Driven two-mode Jaynes–Cummings model with a Stark term: lowest level of a sector

A doublet (σz = ±1, σ₊ = σ₋† = |↑⟩⟨↓|) couples to untruncated oscillators a and b. In units of a's quantum,
H = a†a + b†b + σz − 0.5σz a†a + 0.25(abσ₊ + a†b†σ₋) + (σ₊ + σ₋).
Enclose the lowest energy E among the states that H connects to |0,0,↓⟩ (no quanta in a, none in b).

Bounds are rounded outwards (lower ones down, upper ones up). Gaps, misses and percentage errors come from the printed numbers.

abσ₊ annihilates |0,0,↓⟩, and σ₊ and a†b†σ₋ alternately generate |0,0,↓⟩, |0,0,↑⟩, |1,1,↓⟩, |1,1,↑⟩, |2,2,↓⟩, …. In this chain d(n) = ⟨n|H|n⟩ and β(n) = ⟨n−1|H|n⟩², counting sites from 0.
|j,j,↓⟩: d(2j) = j + j − 1 + 0.5j = 2.5j − 1, β(2j) = 0.0625j².
|j,j,↑⟩: d(2j+1) = j + j + 1 − 0.5j = 1.5j + 1, β(2j+1) = 1.
Thus d = −1, 1, 1.5, 2.5, 4, 4, 6.5, 5.5, … and β = 0, 1, 0.0625, 1, 0.25, 1, 0.5625, 1, ….

For any weight q > 0, a link can lower the energy by at most qψ(n)² + (β/q)ψ(n−1)², by a completed square. So H ≥ diag R, with R(n) = d(n) − q(n) − β(n+1)/q(n+1) and q(0) = 0. The weights q(2j) = 2j and q(2j+1) = 2 give
R(2j) = 2.5j − 1 − 2j − 0.5 = 0.5j − 1.5,
R(2j+1) = 1.5j + 1 − 2 − 0.03125(j+1) = 1.46875j − 1.03125.
So R = −1.5, −1.03125, −1, 0.4375, −0.5, … and E ≥ R(0) = −1.5.

Now keep sites 0 to 3 exact. For the tail, q(2j) = 2j and q(2j+1) = 3.2 give
R(2j) = 2.5j − 1 − 2j − 0.3125 = 0.5j − 1.3125,
R(2j+1) = 1.5j + 1 − 3.2 − 0.03125(j+1) = 1.46875j − 2.23125.
Beyond site 3, R(n) ≥ R(4) = −0.3125 ≥ x = −1.419, so there the pivots of H − x, eliminated inwards by p(n) = d(n) − x − β(n+1)/p(n+1), are at least q(n). From q(4) = 4, rounding down:
p(3): 3.919 − 0.25/4 → 3.856
p(2): 2.919 − 1/3.856 → 2.659
p(1): 2.419 − 0.0625/2.659 → 2.395
p(0): 0.419 − 1/2.395 → 0.001
All are positive, so E ≥ −1.419. The state ψ = (20, −8, 1) has Σψ² = 465 and Σdψ² = −400 + 64 + 1.5 = −334.5, and the links subtract 2(160√1 + 8√0.0625) ≥ 324, so ⟨H⟩ ≤ (−334.5 − 324)/465 ≤ −1.416.

The coupling lowers the level by S = d(0) − E ≈ 0.418. Each row is a separate certificate, whose pivots keep more digits than the worked ones.
last site kept | lower (pivots) | upper (chain cut there) | gap/S | time
1 | −1.4189 | −1.4142 | 0.011 | 2 ms
2 | −1.41776 | −1.41737 | 9.3e-4 | 2 ms
3 | −1.4176813 | −1.4176758 | 1.3e-5 | 2 ms
4 | −1.41768011 | −1.41767985 | 6.2e-7 | 2 ms
5 | −1.4176800026 | −1.4176799999 | 6.5e-9 | 2 ms

The bound −1.5 misses by 20% of S, of which 85% is ⟨R⟩ − R(0) and 15% the dropped squares. Uncertified, ⟨a†a⟩ ≈ 0.00140, ⟨b†b⟩ ≈ 0.00140 and ⟨σz⟩ ≈ −0.703.

Second-order perturbation theory about site 0 gives −1 − 1/2 ≈ −1.5000, which is too low by 20% of S. Fourth order adds (1/2²)(1/2 − 0.0625/2.5) ≈ 0.1188, and the sum, −1.3812, is too high by 8.7% of S.

With the couplings scaled by λ, new round weights, and the miss and S taken from each row's upper bound:
λ | bound from the least R | E | its miss/S
0.25 | −1.031250 | [−1.030800, −1.030799] | 1.5%
0.5 | −1.12500 | [−1.11836, −1.11835] | 5.6%
1.5 | −1.9000 | [−1.8142, −1.8141] | 11%
2 | −2.3000 | [−2.2604, −2.2603] | 3.2%
3 | −3.2500 | [−3.2268, −3.2267] | 1.0%